Two-electron density-matrix bounds for BeCH with Be–C–H at 105°, (7e, 9o)

The model geometry is linear, with these bond lengths in Å: Be–C 1.49; C–H 1.09. From there the angle Be–C–H is set to 105°. H is the Coulomb Hamiltonian of 7 electrons in the 9 natural orbitals of a ²A″ CASSCF/cc-pVDZ solution, with 2 inner orbitals (2 a′) kept full. This finite model is defined by its integrals in double precision, and its lower bounds say nothing about the continuum.

Orbitals (Cs labels; main atomic weights):
1 (a′): σ(Be–C, C–H); C 2s 62%, H 1s 23%
2 (a′): σ(C–H); C 2p 63%, H 1s 21%
3 (a′): mixed; C 2p 44%, Be 2s 34%
4 (a″): C 2pπ
5 (a′): σ*(Be–C); C 2p 45%, Be 2s 35%
6 (a′): σ*(C–H); H 1s 54%, C 2p 33%
7 (a′): on Be; Be 2p 60%, Be 2s 8%, non-valence 23%
8 (a″): Be 2pπ
9 (a′): on Be; Be 2p 56%, Be 2s 6%, non-valence 29%

The determinant Φ with occupations |222100000⟩ and unpaired spins up lies at −52.8404 hartree. E is H's lowest doublet eigenvalue, in millihartree (mEh) from there, and −E will be called the correlation energy. How closely does each positivity condition bound E, and what does it forbid?

Energy bounds are rounded outwards (lower ones down, upper ones up). The gaps and percentages that follow come from the printed numbers, and are rounded down where marked ≥.

⟨H⟩ is linear in the one- and two-electron density matrices (the moments), so its minimum under conditions that every state obeys is a lower bound, here certified in interval arithmetic. The minimizing moments are called the optimum. With annihilators a, occupations n = a†a and their total N, ⟨B†B⟩ ≥ 0 for any linear combination B of monomials aa (D), a†a† (Q) or a†a (G). For aaa (T1) or a†aa (T2), the three-electron terms cancel in ⟨B†B + BB†⟩ ≥ 0. With S_z = S = 1/2, the sum rules are ⟨X(N↑ − 4)⟩ = ⟨X(N↓ − 3)⟩ = ⟨XS₊⟩ = 0 for X = 1 or a†a. They fix 6 ↑↑, 12 ↑↓ and 3 ↓↓ electron pairs, and 10, 30 and 15 hole pairs. The 2,615 distinct moments fill blocks of these sizes.
operators | A′ | A″
D, Q, ΔS_z = 0 | 53 | 28
D, Q, ΔS_z = ±1 | 22 | 14
G, ΔS_z = 0 | 106 | 56
G, ΔS_z = ±1 | 53 | 28
T1, ΔS_z = ±1/2 | 182 | 142
T1, ΔS_z = ±3/2 | 42 | 42
T2, ΔS_z = ±1/2 | 609 | 444
T2, ΔS_z = ±3/2 | 182 | 142

H couples Φ by V = 138 mEh to a function with occupations |220120000⟩ that lies Δ = 173 above it, so those two alone reach about Δ/2 − √(V² + Δ²/4) = −76. Full CI (2,968 ²A″ functions) gives a state Ψ with the leading weights |222100000⟩ 0.697, |220120000⟩ 0.172, |221110000⟩ 0.086, |221010010⟩ 0.0043, |202102000⟩ 0.0030, |211110100⟩ 0.0027 and occupations 1.977, 1.969, 1.533, 0.990, 0.460, 0.025, 0.020, 0.018, 0.009. Ψ proves E ≤ −147.440 and is numerically exact, so a lower bound's gap to that is its own slack. Among cheaper upper bounds, CISD (230 functions) gives −130.9, CISDT (908 functions) gives −138.0 and CISDTQ (1,975 functions) gives −147.05, with excitations counted by orbital occupations.

In the ladder, Pauli caps each spin orbital at one electron. An eigenvalue is the least value of a condition's mean square over B with coefficients of norm 1, and the last column has those below −10⁻⁵ of the next two conditions, at each optimum.
conditions | E ≥ | gap | gap over −E | seconds | eigenvalues
D | −2852 | 2704.56 | 1834% | 5.1 | Q −2.4, G −8.5
D+Pauli | −1822 | 1674.56 | 1136% | 5.5 | Q −1.0, G −3.7
DQ | −759 | 611.56 | 415% | 5.3 | G −1.4, T1 −0.37
DG | −180.2 | 32.76 | 22% | 6.1 | Q −0.071, T1 −0.074
DQG | −174.0 | 26.56 | 18% | 7.0 | T1 −0.011, T2 −0.018
DQG+T1 | −163.15 | 15.71 | 11% | 10 | T2 −0.0065
DQG+T2 | −148.403 | 0.963 | 0.65% | 88 | T1 −0.00014
DQG+T1+T2 | −148.395 | 0.955 | 0.65% | 104 | –

D alone lets orbital 2 [σ(C–H)] hold 3.35 electrons, and Pauli closes 38% of the D gap.

The D+Pauli optimum violates Q, for example on orbitals 1 [σ(Be–C, C–H)] and 2 [σ(C–H)]. Take B₁ = a†₂↑a†₂↓ and B₂ = a†₁↑a†₁↓.
rounded mean of | Ψ | D+Pauli
B₁†B₁ = (1−n₂↑)(1−n₂↓) = 1 − n₂↑ − n₂↓ + n₂↑n₂↓ | 0.008 | 0.741
B₂†B₂ = (1−n₁↑)(1−n₁↓) = 1 − n₁↑ − n₁↓ + n₁↑n₁↓ | 0.003 | 0.693
B₁†B₂ = a₂↓a₂↑a†₁↑a†₁↓ = a†₁↑a†₁↓a₂↓a₂↑ | 0.004 | −1.586
In the last column the cross term's size exceeds the Cauchy–Schwarz limit √(0.741×0.693) = 0.717. For B = B₁ + B₂, ⟨B†B⟩ = 0.741 + 0.693 − 2×1.586 = −1.738, against 0.019 in Ψ. In all, Q closes 63% of the D+Pauli gap. Imposing this 2×2 block alone gives E ≥ −1742, or 7.5% of the gain from Q. All of Q on these 2 orbitals gives E ≥ −1538, or 27% of that gain.

The DQ optimum violates G, for example on orbital 2 [σ(C–H)]. For B = a†₂↑a₂↓, B†B = (1−n₂↑)n₂↓ = n₂↓ − n₂↑n₂↓ has the mean 0.007 in Ψ, but −0.132 in that optimum. In all, G closes 96% of the DQ gap. Imposing this inequality alone gives E ≥ −755, or 0.7% of the gain from G.

The DG optimum violates Q, for example on orbitals 2 [σ(C–H)] and 4 [C 2pπ]. Take B₁ = a†₄↑a†₄↓ and B₂ = a†₂↑a†₂↓.
rounded mean of | Ψ | DG
B₁†B₁ = (1−n₄↑)(1−n₄↓) = 1 − n₄↑ − n₄↓ + n₄↑n₄↓ | 0.013 | 0.029
B₂†B₂ = (1−n₂↑)(1−n₂↓) = 1 − n₂↑ − n₂↓ + n₂↑n₂↓ | 0.008 | 0.015
B₁†B₂ = a₄↓a₄↑a†₂↑a†₂↓ = a†₂↑a†₂↓a₄↓a₄↑ | 0.000 | −0.035
In the last column the cross term's size exceeds the Cauchy–Schwarz limit √(0.029×0.015) = 0.021. For B = B₁ + B₂, ⟨B†B⟩ = 0.029 + 0.015 − 2×0.035 = −0.026, against 0.021 in Ψ. In all, Q closes 19% of the DG gap. Imposing this 2×2 block alone gives E ≥ −180.0, or 3.2% of the gain from Q. All of Q on these 2 orbitals gives E ≥ −180.0, or 3.2% of that gain.

The DQG optimum violates T1, for example on orbitals 2 [σ(C–H)], 4 [C 2pπ] and 8 [Be 2pπ]. For B = a₈↑a₄↑a₂↓ (braces are anticommutators), {B†, B} = n₂↓n₄↑n₈↑ + (1−n₂↓)(1−n₄↑)(1−n₈↑) = 1 − n₂↓ − n₄↑ − n₈↑ + n₂↓n₄↑ + n₂↓n₈↑ + n₄↑n₈↑ has the mean 0.004 in Ψ, but −0.005 in that optimum. In all, T1 closes 41% of the DQG gap. Imposing this inequality alone gains next to nothing. All of T1 on these 3 orbitals gains next to nothing.

The DQG optimum violates T2, for example on orbitals 1 [σ(Be–C, C–H)], 2 [σ(C–H)], 6 [σ*(C–H)] and 8 [Be 2pπ]. Take B₁ = a†₈↑a₆↑a₁↑ and B₂ = a†₈↑a₆↑a₂↑.
rounded mean of | Ψ | DQG
{B₁†, B₁} = n₁↑n₆↑(1−n₈↑) + (1−n₁↑)(1−n₆↑)n₈↑ = n₈↑ + n₁↑n₆↑ − n₁↑n₈↑ − n₆↑n₈↑ | 0.0102 | 0.0061
{B₂†, B₂} = n₂↑n₆↑(1−n₈↑) + (1−n₂↑)(1−n₆↑)n₈↑ | 0.0062 | 0.0004
{B₁†, B₂} = [n₆↑(1−n₈↑) − (1−n₆↑)n₈↑]a†₁↑a₂↑ = (n₆↑ − n₈↑)a†₁↑a₂↑ | 0.0043 | 0.0044
In the last column the cross term's size exceeds the Cauchy–Schwarz limit √(0.0061×0.0004) = 0.0016. For B = B₁ − 2B₂, ⟨B†B + BB†⟩ = 0.0061 + 4×0.0004 − 4×0.0044 = −0.0099, against 0.0178 in Ψ. In all, T2 closes 96% of the DQG gap. Imposing this 2×2 block alone gains next to nothing. All of T2 on these 4 orbitals gives E ≥ −173.8, or 0.8% of the gain from T2.

The DQG+T1 optimum violates T2, for example on orbitals 4 [C 2pπ], 5 [σ*(Be–C)], 8 [Be 2pπ] and 9 [on Be]. Take B₁ = a†₉↓a₅↑a₄↑ and B₂ = a†₉↓a₉↑a₈↑.
rounded mean of | Ψ | DQG+T1
{B₁†, B₁} = n₄↑n₅↑(1−n₉↓) + (1−n₄↑)(1−n₅↑)n₉↓ = n₉↓ + n₄↑n₅↑ − n₄↑n₉↓ − n₅↑n₉↓ | 0.19389 | 0.20077
{B₂†, B₂} = n₈↑n₉↑(1−n₉↓) + (1−n₈↑)(1−n₉↑)n₉↓ | 0.00265 | 0.00101
{B₁†, B₂} = [(1−n₉↓) + n₉↓]a†₄↑a†₅↑a₉↑a₈↑ = a†₄↑a†₅↑a₉↑a₈↑ | 0.00888 | 0.01576
In the last column the cross term's size exceeds the Cauchy–Schwarz limit √(0.20077×0.00101) = 0.01424. For B = B₁ − 11B₂, ⟨B†B + BB†⟩ = 0.20077 + 121×0.00101 − 22×0.01576 = −0.02374, against 0.31918 in Ψ. In all, T2 closes 94% of the DQG+T1 gap. Imposing this 2×2 block alone gains next to nothing. All of T2 on these 4 orbitals gives E ≥ −163.12, or 0.2% of the gain from T2.

The optima's moments, here and above, are uncertified. In this selection, n with no arrow counts both spins, and S is an orbital's spin.
rounded mean of | Ψ | DQG+T1+T2 | DQG+T1 | DQG | DQ
n₁ | 1.977 | 1.976 | 1.970 | 1.964 | 1.620
n₂ | 1.969 | 1.967 | 1.951 | 1.953 | 1.404
n₃ | 1.533 | 1.532 | 1.508 | 1.516 | 1.139
n₄ | 0.990 | 0.991 | 0.994 | 0.993 | 1.028
n₅ | 0.460 | 0.461 | 0.488 | 0.471 | 0.828
n₆ | 0.025 | 0.025 | 0.028 | 0.033 | 0.256
n₇ | 0.020 | 0.021 | 0.025 | 0.029 | 0.192
n₈ | 0.018 | 0.019 | 0.023 | 0.027 | 0.341
n₉ | 0.009 | 0.009 | 0.012 | 0.014 | 0.192
a†₅↑a†₅↓a₃↓a₃↑ | −0.355 | −0.354 | −0.345 | −0.344 | −0.131
a†₆↑a†₆↓a₂↓a₂↑ | −0.065 | −0.066 | −0.073 | −0.078 | −0.201
a†₇↑a†₇↓a₂↓a₂↑ | −0.050 | −0.050 | −0.063 | −0.069 | −0.157
S₄·S₅ | −0.045 | −0.046 | −0.053 | −0.049 | 0.152
S₃·S₄ | −0.044 | −0.044 | −0.048 | −0.049 | −0.269

So −148.395 ≤ E ≤ −147.440. CISD provably holds at least 130.9/174.0 ≥ 75.2% of the correlation energy by DQG, and 130.9/148.395 ≥ 88.2% by DQG+T1+T2.